Spectral gap of a quantum graph with 14 vertices and 17 wires

The wires are AB, AC, AD, BI, BK, CF, CJ, DE, DG, EH, EL, FH, FI, GI, GJ, HM, JN of length 1. The Hamiltonian is −d²/dx², with ψ continuous and outgoing slopes that add up to zero at each vertex, so λ₁ = 0. Bound the gap λ₂. Does deleting a wire raise it or lower it?

Bounds are rounded outwards (lower ones down, upper ones up). Percentages and ratios come from the printed bounds.

Cutting BK, EL, HM or JN disconnects the graph, so rearrangement compares it only with an interval of the same length 17 (Nicaise): λ₂ ≥ π²/289 ≥ 0.0341.

From above, take ψ linear on each wire, with A = −3, B = −5, C = −3, D = 1, E = 8, F = 1, G = −3, H = 8, I = −3, J = −5, K = −6, L = 10, M = 10, N = −6.

wire | ℓ | ∫ψ′² | ∫ψ | ∫ψ²
AB | 1 | 4 | −4 | 49/3
AC | 1 | 0 | −3 | 9
AD | 1 | 16 | −1 | 7/3
BI | 1 | 4 | −4 | 49/3
BK | 1 | 1 | −11/2 | 91/3
CF | 1 | 16 | −1 | 7/3
CJ | 1 | 4 | −4 | 49/3
DE | 1 | 49 | 9/2 | 73/3
DG | 1 | 16 | −1 | 7/3
EH | 1 | 0 | 8 | 64
EL | 1 | 4 | 9 | 244/3
FH | 1 | 49 | 9/2 | 73/3
FI | 1 | 16 | −1 | 7/3
GI | 1 | 0 | −3 | 9
GJ | 1 | 4 | −4 | 49/3
HM | 1 | 4 | 9 | 244/3
JN | 1 | 1 | −11/2 | 91/3
all | 17 | 188 | −2 | 1286/3

With its mean removed, λ₂ ≤ 188/(1286/3 − (−2)²/17) = 4794/10925 ≤ 0.4389.

On all such functions, ∫ψ′² − 0.42∫ψ² has the diagonal (2.58, 2.58, 2.58, 2.58, 2.58, 2.58, 2.58, 2.58, 2.58, 2.58, 0.86, 0.86, 0.86, 0.86) and the off-diagonals −1.07 for ℓ = 1. Of its pivots 2.58, 2.14, 2.04, 1.90, 1.98, 1.97, 1.77, 1.21, −1.06, 5.59, 0.655, 0.301, 0.186, 0.140, one is negative, so these functions' gap exceeds 0.42. The rest of a general ψ vanishes at the vertices, adds its energy without a cross term, and costs at least π². By Cauchy–Schwarz, 1/λ₂ ≤ 1/0.42 + 1/π², so λ₂ ≥ 0.4028. Dividing the wires into equal elements, the same two arguments give:

length | nodes | lower | upper | width/upper | time
1 | 14 | 0.419 | 0.439 | 4.6% | 2 ms
1/2 | 31 | 0.4222 | 0.4268 | 1.1% | 3 ms
1/4 | 65 | 0.4228 | 0.4240 | 0.28% | 5 ms
1/8 | 133 | 0.42299 | 0.42329 | 0.071% | 10 ms

On a wire of length ℓ, a solution of energy k² is fixed by its end values, which allows an exact count. The number of levels below k² is Σ⌊kℓ/π⌋ plus the number of negative Gaussian pivots of the vertex matrix with diagonal Σ cot kℓ and off-diagonals −1/sin kℓ.

Here every kℓ is below π, so only the pivots count.

k | pivots, A to N | count
0.65042 | 3.94, 3.25, 3.10, 2.88, 2.99, 2.97, 2.66, 1.75, −2.19, 7.58, 0.955, 0.423, 0.200, 2.6×10⁻⁵ | 1
0.65043 | 3.94, 3.25, 3.10, 2.88, 2.99, 2.97, 2.66, 1.75, −2.19, 7.58, 0.955, 0.423, 0.200, −0.00022 | 2

The count alone gives 0.423046 ≤ λ₂ ≤ 0.423060, and its lower bound is 12 times the first one.

Deleting a wire removes both a connection and some length. The same count is repeated for each wire that lies on a loop.

deleted | trial ψ at its vertices | new λ₂ ≥ | new λ₂ ≤ | change of midpoint
DE | 1, 8 | 0.19753 | 0.19754 | −53%
FH | 1, 8 | 0.19753 | 0.19754 | −53%
AD | −3, 1 | 0.32943 | 0.32944 | −22%
CF | −3, 1 | 0.32943 | 0.32944 | −22%
DG | 1, −3 | 0.32943 | 0.32944 | −22%
FI | 1, −3 | 0.32943 | 0.32944 | −22%
AB | −3, −5 | 0.35896 | 0.35897 | −15%
BI | −5, −3 | 0.35896 | 0.35897 | −15%
CJ | −3, −5 | 0.35896 | 0.35897 | −15%
GJ | −3, −5 | 0.35896 | 0.35897 | −15%
AC | −3, −3 | 0.43023 | 0.43024 | +1.7%
EH | 8, 8 | 0.31774 | 0.31775 | −25%
GI | −3, −3 | 0.43023 | 0.43024 | +1.7%

Among these, the largest rise is 1.7%, for AC or GI, and the largest fall is 53%, for DE or FH.